Replacing the long-range repulsion in a C₇H₇ radical with one square by a short-range lower bound

The molecule is C₇H₇, with the SMILES [CH2]C1=C(C=C)C=C1. Its seven carbons, numbered in that order, have one π orbital each, and the seven bonds are 1–2–3–4–5, 6–7, 2–7 and 3–6. The Hamiltonian is H = −t Σ hᵢⱼ + U Σ nᵢ↑nᵢ↓ + Σ Vᵢⱼ(nᵢ − 1)(nⱼ − 1), where hᵢⱼ = Σσ (c†ᵢσ cⱼσ + h.c.) hops along a bond. Here t = 2.4 eV and U = 11.26 eV. The geometry is idealized as flat, with bonds of 1.4 Å, regular rings, radial bonds from the rings and 120° angles in the chains; 2–3–4–5 is trans. The last sum has each pair of atoms once. At r Å apart, Vᵢⱼ is Ohno's form U/√(1 + (Ur/14.4)²) rounded to 0.01 eV, which at the shortest distances gives 7.59 eV at 1.40 Å, 6.11 eV at 1.98 Å and 5.25 eV at 2.425 Å.

E₀ is the lowest energy of this finite Pariser–Parr–Pople model with seven π electrons. How much of the repulsion can a short-range model keep, while staying below it as an operator?

Bounds are rounded outwards (lower ones down, upper ones up), and the uniform repulsion W is rounded down. Errors come from the printed numbers.

Up to one-body terms the repulsion is ½Σᵢⱼ Vᵢⱼnᵢnⱼ, with Vᵢᵢ = U. Its rows are:
atom 1: 11.26, 7.59, 4.99, 3.98, 2.93, 3.98, 4.99
atom 2: 7.59, 11.26, 7.59, 4.99, 3.60, 6.11, 7.59
atom 3: 4.99, 7.59, 11.26, 7.59, 5.25, 7.59, 6.11
atom 4: 3.98, 4.99, 7.59, 11.26, 7.59, 4.99, 3.98
atom 5: 2.93, 3.60, 5.25, 7.59, 11.26, 4.30, 3.24
atom 6: 3.98, 6.11, 7.59, 4.99, 4.30, 11.26, 7.59
atom 7: 4.99, 7.59, 6.11, 3.98, 3.24, 7.59, 11.26

Put xᵢ = nᵢ − 1, so that Σxᵢ = 0; all eigenvalues below are on such neutral vectors. If V − W is positive semidefinite on them, dropping ½x·(V − W)x can only lower the energy. This is Onsager's argument, and it leaves the repulsion W and a one-body potential. The simpler model's ground state, tried in the full H, also gives an upper bound. A uniform on-site W can be as large as V's least eigenvalue, 1.781 eV, whose charge pattern is (0.18, −0.53, 0.59, −0.32, 0.12, −0.36, 0.32). With W = 1.78 eV, the dropped term's mean in H's numerical ground state is spread over V's eigenvectors as follows.

eigenvalue v | ⟨x²⟩ along it | ½(v − 1.78)⟨x²⟩
1.781 | 0.5944 | 0.0003
2.894 | 0.5633 | 0.314
3.683 | 0.4938 | 0.470
5.189 | 0.3604 | 0.614
8.383 | 0.1931 | 0.638
12.325 | 0.0862 | 0.454

A small semidefinite program then chooses, for each of two ranges, a W that is positive semidefinite on neutral vectors and makes that mean nearly least, and V − W ⪰ 0 is checked exactly after rounding. The table has each entry where some W isn't 0.

atom or pair | V | W on-site | W up to one bond
1 | 11.26 | 6.25 | 7.55
2 | 11.26 | 0.22 | 1.75
3 | 11.26 | 1.62 | 4.75
4 | 11.26 | 1.48 | 3.40
5 | 11.26 | 4.85 | 4.19
6 | 11.26 | 1.36 | 6.68
7 | 11.26 | 3.79 | 4.10
1–2 | 7.59 | 0 | 1.35
2–3 | 7.59 | 0 | 0.45
2–7 | 7.59 | 0 | −0.33
3–4 | 7.59 | 0 | 1.51
3–6 | 7.59 | 0 | 2.08
4–5 | 7.59 | 0 | 0.40
6–7 | 7.59 | 0 | 2.33

Each interacting model's energy is certified by Cholesky factorization in every spin sector, in about 0.4 s. The best determinant found gives −13.033 eV, which is 0.917 eV above the last row's upper bound. Errors are measured from that bound, as shares of this correlation energy.

W | largest eigenvalue of V − W | dropped term's mean in H's state | Σ⟨nᵢ↑nᵢ↓⟩ in the simpler model | E₀ ≥ | E₀ ≤ | lower bound's error
none (Hartree) | 12.33 | 4.529 | 1.67 | −19.699 | −12.521 | 627%
uniform on-site | 10.55 | 2.490 | 1.45 | −16.928 | −13.325 | 325%
on-site | 9.34 | 1.550 | 1.30 | −15.788 | −13.588 | 200%
up to one bond | 7.95 | 0.623 | 1.23 | −14.680 | −13.805 | 80%
all of V | 0.00 | 0.000 | 1.15 | −13.951 | −13.950 | –

Cutting V off in the fluctuations x, while keeping the one-body potential, isn't safe. Taking U alone or U and the bonds' Vᵢⱼ as W leaves least eigenvalues of −9.48 and −8.65 eV in V − W, and gives energies of about −8.153 and −17.993 eV, the first of which is above E₀.